Bound states of a waveguide dead end with one lead

· · ← A · B ·
· · · C D E F
· · · G · · ·
· · H I J · ·
K L M · · · ·

The lettered columns are 3, 5, 4, 3, 3, 5 and 4 wide, and the rows, from the top, 4, 3, 3, 5 and 4 high. The arrow continues its row or column to infinity. With hard walls, bound the eigenvalues λₙ of −∇² below the continuum.

Bounds are rounded outwards (lower ones down, upper ones up). Gaps and binding energies come from the printed numbers.

The lead is 4 wide, so the continuum's edge is π²/16 = 0.6168503. Hersch's method gives each shared border its own number p, and adds p∫ψ² over that border to the energy on one side and −p∫ψ² on the other, which changes nothing in total. Each piece then separates into intervals with these Robin coefficients at their ends (∞ at walls), and λ₁ is at least the lowest piece's level. The table gives each interval's two coefficients and its ground state, with rounded constants and coordinates measured within the piece, and adds up the exact levels, each rounded down.

piece | x ends: ground state | y ends: ground state | level ≥
A | (0.52, ∞): sin(0.730(3−x)) | (−0.46, ∞): sinh(0.432(4−y)) | 0.532 − 0.187 = 0.345
B | (∞, ∞): sin(πx/5) | (−0.31, ∞): sinh(0.217(4−y)) | 0.394 − 0.048 = 0.346
C | (∞, 0.86): sin(0.798x) | (−0.53, 0.46): cosh(0.533(3−y) + 1.3) | 0.636 − 0.285 = 0.351
D | (−0.86, 0.33): cosh(0.864(3−x) + 0.40) | (∞, ∞): sin(πy/3) | −0.748 + 1.096 = 0.348
E | (−0.33, 0.87): sinh(0.317(5−x) + 0.38) | (∞, 0.31): sin(0.668y) | −0.101 + 0.446 = 0.345
F | (−0.87, ∞): sinh(0.868(4−x)) | (∞, ∞): sin(πy/3) | −0.754 + 1.096 = 0.342
G | (∞, ∞): sin(πx/3) | (−0.86, 0.53): cosh(0.862(3−y) + 0.72) | 1.096 − 0.744 = 0.352
H | (∞, 0.04): sin(0.417x) | (0.23, ∞): sin(0.415(5−y)) | 0.173 + 0.172 = 0.345
I | (−0.04, 0.38): cos(0.269x + 0.15) | (∞, 0.86): sin(0.520y) | 0.072 + 0.270 = 0.342
J | (−0.38, ∞): sinh(0.219(3−x)) | (∞, ∞): sin(πy/5) | −0.048 + 0.394 = 0.346
K | (∞, −0.57): sinh(0.522x) | (∞, ∞): sin(πy/4) | −0.273 + 0.616 = 0.343
L | (0.57, −0.52): sinh(0.520x + 1.5) | (∞, ∞): sin(πy/4) | −0.271 + 0.616 = 0.345
M | (0.52, ∞): sin(0.576(4−x)) | (∞, −0.23): sin(0.121y) | 0.332 + 0.014 = 0.346

The lead at A, with p = −0.52, has π²/16 − 0.52² ≥ 0.346. So λ₁ ≥ 0.342.

Cutting off a lead 1.5 widths down with a Robin wall of coefficient κ leaves a tail that costs at least its threshold minus κ². So λₙ is at least the smaller of that and the cut region's n-th level, which finite elements bound by Lehmann–Goerisch. The same functions, with tails that decay at the rate κ, give upper bounds. Binding is the edge minus the upper bound.

n | κ | lower | upper | binding/edge | gap/binding
1 | 0.4592 | 0.405839 | 0.405848 | 34.2% | 0.0043%
2 | 0.2867 | 0.534593 | 0.534626 | 13.3% | 0.040%
3 | 0.1811 | 0.583994 | 0.584016 | 5.32% | 0.067%

Neumann cuts at the arrows' tails leave level 4 at or above 0.6645, so exactly three levels lie below the edge. The maps give the trial probabilities in percent (uncertified), with the sign of ψ, or ± where both signs matter.

n = 1, with under 1% in the lead:
 ·  ·  · <1  · <1  ·
 ·  ·  · <1 <1 <1 <1
 ·  ·  ·  1  ·  ·  ·
 ·  · 38 45  9  ·  ·
<1  1  6  ·  ·  ·  ·

n = 2, with under 1% in the lead:
  ·   ·   ·  <1   · +52   ·
  ·   ·   ·  <1  +1 +46  +1
  ·   ·   ·  <1   ·   ·   ·
  ·   ·  <1  <1  <1   ·   ·
 <1  <1  <1   ·   ·   ·   ·

n = 3, with under 1% in the lead:
  ·   ·   ·  <1   ·  <1   ·
  ·   ·   ·  <1  <1  <1  <1
  ·   ·   ·  −1   ·   ·   ·
  ·   · +12 −15  −9   ·   ·
 +1 +21 +41   ·   ·   ·   ·